A donor in an anisotropic sheet and a parabolic channel

The masses along x and y are 1 and 2. In effective atomic units H = ½p_x² + 0.25p_y² + 0.25y² − 1/r. Enclose E, the lowest level with even parity under x → −x and even parity under y → −y, in the 2D continuum.

Bounds are rounded outwards (lower ones down, upper ones up), and each ε up to which W ≥ 0 is proved is rounded down. Gaps and percentages come from the printed numbers.

Without the attraction the spectrum starts at E₀ = 0.25, the zero-point energy of the well.

Lowering every inverse mass to 0.5 and dropping the harmonic term leaves a Coulomb level with n = 1/2, so E ≥ −1/(2·0.5·0.5²) ≥ −4.000. From above, the trial function e^(−λr) with n, abs(m) = 1/2, 0 has ⟨H⟩ = 0.375λ² − 2λ + 0.1875/λ², and λ = 2.7 gives E ≤ −2.640.

To prove E ≥ ε, show that H − ε has no negative eigenvalue. For a share t of the kinetic energy, write H − ε = [t(p² + λ²)/2 − 1/r] + W. The bracket is diagonal in the Sturmians, which are Coulomb functions with the common exponent λ and ⟨1/r⟩ = 1. Its entries are tλn − 1, with n = radial nodes + |m| + ½, so only the first few are negative. W is a sum of squares ‖Xψ‖². Projecting each Xψ on a few Sturmians can only lower it, and leaves a finite matrix (Bazley–Fox).

Take t = 0.5, λ = 3.5 and ε = −3.063, so that W = 0.25p_x² + 0.25y² + 0.0005. Drop the last term, which is positive. Let c₁ to c₈ be ψ's coefficients on (n, abs(m)) = (1/2, 0), (3/2, 0), (5/2, 0), (5/2, 2), (7/2, 0), (7/2, 2), (9/2, 0), (9/2, 2). The bracket is nonnegative on all others, and on these it gives
  −0.125c₁² + 1.625c₂² + 3.375c₃² + 3.375c₄² + 5.125c₅² + 5.125c₆² + 6.875c₇² + 6.875c₈².
Projected on n ≤ 5/2, the term in p_x² adds
  0.1823(c₁ + (3/5)c₂ − c₃ − √3 c₄ − (3/5)c₅ − (√15/5)c₆)²
  + 0.2625(c₂ − c₅ − (√15/3)c₆)².
The term in y² adds
  0.002187(c₁ − 3c₂ + 3c₃ − (5√3/3)c₄ − c₅ + (√15/3)c₆)²
  + 0.008746(c₂ − 3c₃ + (5√3/6)c₄ + 3c₅ − (2√15/3)c₆ − c₇ + (√5/2)c₈)².
The sum has the diagonal 0.0595, 1.98, 3.66, 3.96, 5.53, 5.73, 6.88, 6.89. Eliminating c₈ down to c₁ gives the pivots 6.89, 6.88, 5.73, 5.51, 3.94, 3.63, 1.92, 0.021. With no negative pivots, E ≥ −3.063.

Now every square is projected on n ≤ N + 1 and abs(m) ≤ max abs(m) + 1. The upper bound is Rayleigh–Ritz's on n ≤ N, with its own λ, and both are checked in interval arithmetic.
N | max abs(m) | functions | λ | t | lower | upper | gap/binding | seconds, given λ
1/2 | 0 | 1 | 3.5 | 0.49 | −3.09 | −2.64 | 0.15 | 0.08
3/2 | 1 | 2 | 3.5 | 0.48 | −2.96 | −2.64 | 0.11 | 0.07
5/2 | 2 | 4 | 3.5 | 0.47 | −2.89 | −2.759 | 0.043 | 0.08
9/2 | 4 | 9 | 3.5 | 0.46 | −2.832 | −2.7735 | 0.019 | 0.09
13/2 | 6 | 16 | 3.5 | 0.46 | −2.809 | −2.7762 | 0.011 | 0.08
19/2 | 9 | 30 | 3.5 | 0.45 | −2.796 | −2.7772 | 0.0062 | 0.09
27/2 | 13 | 56 | 3.5 | 0.45 | −2.7874 | −2.77761 | 0.0032 | 0.1
39/2 | 17 | 108 | 3.5 | 0.45 | −2.7828 | −2.77774 | 0.0017 | 0.1
55/2 | 21 | 198 | 3.5 | 0.45 | −2.7805 | −2.77778 | 9.0e-4 | 0.2
79/2 | 27 | 378 | 3.5 | 0.45 | −2.7792 | −2.77779 | 4.7e-4 | 0.5
109/2 | 35 | 684 | 3.5 | 0.45 | −2.77851 | −2.77779 | 2.4e-4 | 2
The binding energy obeys 3.02779 ≤ E₀ − E ≤ 3.02851, and relative gaps use its lower end. The earlier lower bounds fall short of the best upper one by 40% (heaviest mass) and 9.4% (the worked projection).

At N = 55/2 and ε = −2.7805, W = 0.275p_x² + 0.025|p_y − iy|² + 0.225y² + 0.04925. Without the term in p_x², the bound is −4.3; without |p_y − iy|², the bound is −2.90; without y², the bound is −2.796.

Keeping only the lowest angular momenta, at N = 55/2 and the same λ, with t searched afresh:
max abs(m) | its weight in ψ at N = 109/2 (uncertified) | lower | upper
0 | 0.9833 | −2.807 | −2.64
2 | 0.0164 | −2.7811 | −2.7745
4 | 2.5e-4 | −2.7805 | −2.77770
6 | 4.7e-6 | −2.7805 | −2.77778
8 | 1.0e-7 | −2.7805 | −2.77778

At N = 55/2 and λ = 3.5, a small t leaves more Sturmians with tλn < 1, and a large t makes W ≥ 0 fail sooner:
t | 1/(tλ) | W ≥ 0 is proved up to ε = | lower
0.05 | 5.71 | −0.082 | −2.870
0.1 | 2.86 | −0.413 | −2.810
0.2 | 1.43 | −1.075 | −2.790
0.45 | 0.635 | −2.732 | −2.7805
0.47 | 0.608 | −2.8638 | −2.8638

The best Ritz function's moments (uncertified), with the first trial's in brackets, are ⟨1/r⟩ ≈ 5.62 (5.40), ⟨x²⟩ ≈ 0.126 (0.103), ⟨y²⟩ ≈ 0.0681 (0.103), ⟨p_x²⟩ ≈ 3.01 (3.65) and ⟨p_y²⟩ ≈ 5.30 (3.65).

Other levels, bounded the same way:
sector | level | lower | upper | level − E ≥ | ≤
odd in x, even in y | 1 | −0.1079 | −0.1078 | 2.6698 | 2.6708

Varying the coefficient of y²:
coefficient of y² | E₀ | binding at least | at most
0.04 | 0.1 | 2.8923 | 2.8938
0.16 | 0.2 | 2.9839 | 2.9854
0.25 | 0.25 | 3.0277 | 3.0286
0.64 | 0.4 | 3.1519 | 3.1534